Casimir bounds for Cr₆Mn₅ as an 11-site fragment of the face-centred cubic lattice

Sites 1, 2, 4, 8, 10, 11 are Cr³⁺ (s = 3/2); sites 3, 5, 6, 7, 9 are Mn²⁺ (s = 5/2). H = Σ J Sᵢ·Sⱼ over 20 bonds (model values, cm⁻¹):
J = 12 on 1–3, 1–5, 7–11, 9–11
J = 4 on 1–6, 2–5, 3–4, 4–6, 4–7, 5–6, 5–8, 6–7, 6–8, 6–11, 7–10, 8–9
J = 2 on 3–6, 3–7, 5–9, 6–9
Bound E₀, the lowest of its 3.2×10⁷ energies, by splitting H into solvable pieces.

Bounds are rounded outwards (lower ones down, upper ones up). Gaps, the slack and its shares come from the printed numbers.

If H is a sum of pieces, E₀ is at least the sum of their lowest eigenvalues. S(A) sums the spins on the sites A, so S(A)² = Σ s(s+1) + 2Σ Sᵢ·Sⱼ. Two such spins of sizes a and b, coupled to c (written a ⊗ b → c), have S(A)·S(B) = [c(c+1) − a(a+1) − b(b+1)]/2. Images are under (1 11)(2 10)(3 9)(4 8)(5 7).

Minimizing each bond, E₀ ≥ −4×12×(3/2)×(5/2 + 1) − 10×4×(3/2)×(5/2 + 1) − 4×2×(5/2)×(5/2 + 1) − 2×4×(5/2)×(5/2 + 1) = −602. That would need S₆·S(1,3,4,5,7,8,9,11) = −4×5.25 − 4×8.75 = −56, below its minimum −42.5.

A star is a site with some of its neighbours. A linear program shares the couplings among stars:
  2 S₆·S(1,3,4,5,7,8,9,11) ≥ −2×(5/2)×(16 + 1) = −85
  2 S₅·S(1,2,6,8,9) ≥ −2×(5/2)×(19/2 + 1) = −52.5; likewise S₇·S(3,4,6,10,11)
  2 S₁·S(3,5,6) ≥ −2×(3/2)×(15/2 + 1) = −25.5; likewise S₁₁·S(6,7,9)
  2 S₄·S(3,6,7) ≥ −2×(3/2)×(15/2 + 1) = −25.5; likewise S₈·S(5,6,9)
  8 S₁·S(3,5) ≥ −8×(3/2)×(5 + 1) = −72; likewise S₁₁·S(7,9)
  2 S₃·S(1,4) ≥ −2×(5/2)×(3 + 1) = −20; likewise S₉·S(8,11)
  2 S₂·S₅ ≥ −2×(3/2)×(5/2 + 1) = −10.5; likewise S₇·S₁₀
Pairs in several pieces get their full J: 8 + 2×2 = 12 on 1–3, 1–5; 2×2 = 4 on 1–6, 2–5, 3–4, 4–6, 4–7, 5–6 (and pairs equivalent by symmetry). So E₀ ≥ −85 − 2×52.5 − 2×25.5 − 2×25.5 − 2×72 − 2×20 − 2×10.5 = −497. No weights do better: ⟨Sᵢ·Sⱼ⟩ = −5.25 on 1–3, 2–5, 7–10, 9–11; −3.75 on 1–5, 1–6, 6–11, 7–11; −4.75 on 3–4, 8–9; −6.25 on 3–6, 3–7, 5–9, 6–9; −4.125 on 4–6, 6–8; −3.875 on 4–7, 5–8; −7.125 on 5–6, 6–7 obeys all such inequalities at this energy. But it makes S(3,4,6,7)² = 30 + 2×(−4.75 − 2×6.25 − 4.125 − 3.875 − 7.125) = −34.75, below its minimum 0.

Adding triangles and tetrahedra:
  3 S₁·S(3,5,6) ≥ −3×(3/2)×(15/2 + 1) = −38.25; likewise S₁₁·S(6,7,9)
  S(3,4,6,7)² ≥ 0; likewise S(5,6,8,9)²
  S₄·S(3,6,7) ≥ −(3/2)×(15/2 + 1) = −12.75; likewise S₈·S(5,6,9)
  8 S₁·S(3,5) ≥ −8×(3/2)×(5 + 1) = −72; likewise S₁₁·S(7,9)
  0.5 S(1,5,6)² ≥ 0.5×(1/2)×(3/2) = 0.375; likewise S(6,7,11)²
  S₃·S(1,4) ≥ −(5/2)×(3 + 1) = −10; likewise S₉·S(8,11)
  0.5 S(4,6,7)² ≥ 0.5×(1/2)×(3/2) = 0.375; likewise S(5,6,8)²
  4 S₂·S₅ ≥ −4×(3/2)×(5/2 + 1) = −21; likewise S₇·S₁₀
Pairs in several pieces get their full J: 8 + 3 + 1 = 12 on 1–3, 1–5; 3 + 1 = 4 on 1–6; 2 + 2×1 = 4 on 3–4, 4–6, 4–7, 5–6 (and pairs equivalent by symmetry). Subtract the squares' s(s+1) terms, 4×3.75 + 10×8.75 = 102.5. So E₀ ≥ −2×38.25 − 2×12.75 − 2×72 + 2×0.375 − 2×10 + 2×0.375 − 2×21 − 102.5 = −409. Bicliques such as S(3,6)·S(1,4,7) gain nothing.

S(A)², S(B)² and S(A)·S(B) commute, so mixed pieces are solvable too, bonded or not:
  4 S₁·S(3,5,6) + 0.55 S(3,5,6)² is least at 3/2 ⊗ 9/2 → 3: 4×(−8.25) + 0.55×24.75 = −19.3875 [2 images]
  4 S₄·S(3,6,7) + S(3,6,7)² is least at 3/2 ⊗ 5/2 → 1: 4×(−5.25) + 8.75 = −12.25 [2 images]
  8 S₁·S(3,5) ≥ −8×(3/2)×(5 + 1) = −72; likewise S₁₁·S(7,9)
  −1.1 S₃·S(5,6) + 0.45 S(5,6)² is least at 5/2 ⊗ 3 → 11/2: −1.1×7.5 + 0.45×12 = −2.85 [2 images]
  4 S₂·S₅ ≥ −4×(3/2)×(5/2 + 1) = −21; likewise S₇·S₁₀
Pairs in several pieces get their full J: 8 + 4 = 12 on 1–3, 1–5; 1.1 − 1.1 = 0 on 3–5; 2 + 1.1 − 1.1 = 2 on 3–6; 2 + 1.1 + 0.9 = 4 on 5–6 (and pairs equivalent by symmetry). Subtract the squares' s(s+1) terms, 11.1×8.75 = 97.125. So E₀ ≥ −2×19.3875 − 2×12.25 − 2×72 − 2×2.85 − 2×21 − 97.125 = −352.1.

Any state's mean energy bounds E₀ from above. A collinear state with 3, 5, 6, 10, 11 down frustrates 3–6, 4–7, 5–6, 6–11, 8–9 and gives −4×45 − 25 − 7×15 − 3×12.5 + 12.5 + 3×15 + 25 = −265. In a coupled state Sᵢ acts as gᵢS(A) (projection theorem), with g = 1 at first. Joining A to B adds the energy K times the product S(A)·S(B), where K = Σ J gᵢgⱼ over the bonds between them:
  Align S(1,2) to 3: g = 1/2.
  Align S(3,5) to 5: g = 1/2.
  Align S(4,10,11) to 9/2: g = 1/3.
  S(4,10,11) with S₇, 9/2 ⊗ 5/2 → 2: product (6 − 24.75 − 8.75)/2 = −13.75, K = 2×4×(1/3) + 12×(1/3) = 20/3, energy −275/3; g scales by (24.75 − 13.75)/6 = 11/6 and −5/6.
  S(4,7,10,11) with S₈, 2 ⊗ 3/2 → 7/2: product (15.75 − 6 − 3.75)/2 = 3, K = 0, energy 0; g scales by (6 + 3)/15.75 = 4/7 and 3/7.
  S(1,2) with S(3,5), 3 ⊗ 5 → 2: product (6 − 12 − 30)/2 = −18, K = 2×12×(1/2)×(1/2) + 4×(1/2)×(1/2) = 7, energy −126; g scales by (12 − 18)/6 = −1 and 2.
  S(4,7,8,10,11) with S₉, 7/2 ⊗ 5/2 → 1: product (2 − 15.75 − 8.75)/2 = −11.25, K = 4×(3/7) + 12×(22/63) = 124/21, energy −465/7; g scales by (15.75 − 11.25)/2 = 9/4 and −5/4.
  S(1,2,3,5) with S(4,7…11), 2 ⊗ 1 → 3: product (12 − 6 − 2)/2 = 2, K = 4×(11/14) + 2×(−15/14) + 4×(27/28) + 2×(−5/4) = 33/14, energy 33/7; g scales by (6 + 2)/12 = 2/3 and 1/3.
  S(1…5,7…11) with S₆, 3 ⊗ 5/2 → 1/2: product (0.75 − 12 − 8.75)/2 = −10, K = 4×(−1/3) + 2×(2/3) + 2×4×(11/42) + 4×(2/3) + 4×(−5/14) + 4×(9/28) + 2×(−5/12) = 53/14, energy −265/7.
So E₀ ≤ −275/3 − 126 − 465/7 + 33/7 − 265/7 = −6662/21, with S = 1/2.

method | certified E₀ | relative gap to −324.87
20 bonds | ≥ −602.00 | 85%
+ 337 stars | ≥ −497.00 | 53%
+ 14 triangles and tetrahedra | ≥ −409.00 | 26%
+ 20 bicliques | ≥ −409.00 | 26%
10 pieces as above | ≥ −352.10 | 8.4%
best mixed pieces found on pairs, ≤ 6 connected sites, stars or bicliques (0.9 s) | ≥ −351.55 | 8.2%
SDP, ⟨O†O⟩ ≥ 0 for O linear in the spins (30 moments, <0.1 s) | ≥ −411.07 | 27%
SDP, O quadratic (820 moments, 0.8 s) | ≥ −328.27 | 1.0%
collinear | ≤ −265.00 | 18%
coupled | ≤ −317.23 | 2.4%
matrix-product state (80 multiplets kept, S = 1/2, 4 s) | ≤ −324.87 | 0

Uncertified ⟨Sᵢ·Sⱼ⟩, averaged over images, in the matrix-product state (coupled state in brackets): −4.54 (−4.21) on 1–3, −4.17 (−4.54) on 1–5, −0.74 (0.36) on 1–6, −4.73 (−4.54) on 2–5, −2.04 (−1.63) on 3–4, 1.39 (−1.25) on 3–6, −4.65 (−2.32) on 3–7, −4.13 (−2.92) on 4–6, −0.27 (−1.33) on 4–7, −0.92 (−1.55) on 5–6. The last split's slack, −324.87 + 352.1 = 27.23, divides among its pieces by how far their means in that state (from unrounded correlations) exceed their minima:
piece | mean | minimum | share with images
4 S₄·S(3,6,7) + S(3,6,7)² | −7.87 | −12.25 | 32%
4 S₁·S(3,5,6) + 0.55 S(3,5,6)² | −16.6 | −19.3875 | 20%
8 S₁·S(3,5) | −69.7 | −72 | 17%
−1.1 S₃·S(5,6) + 0.45 S(5,6)² | −0.74 | −2.85 | 15%
4 S₂·S₅ | −18.94 | −21 | 15%
Rounding makes the shares total 99%.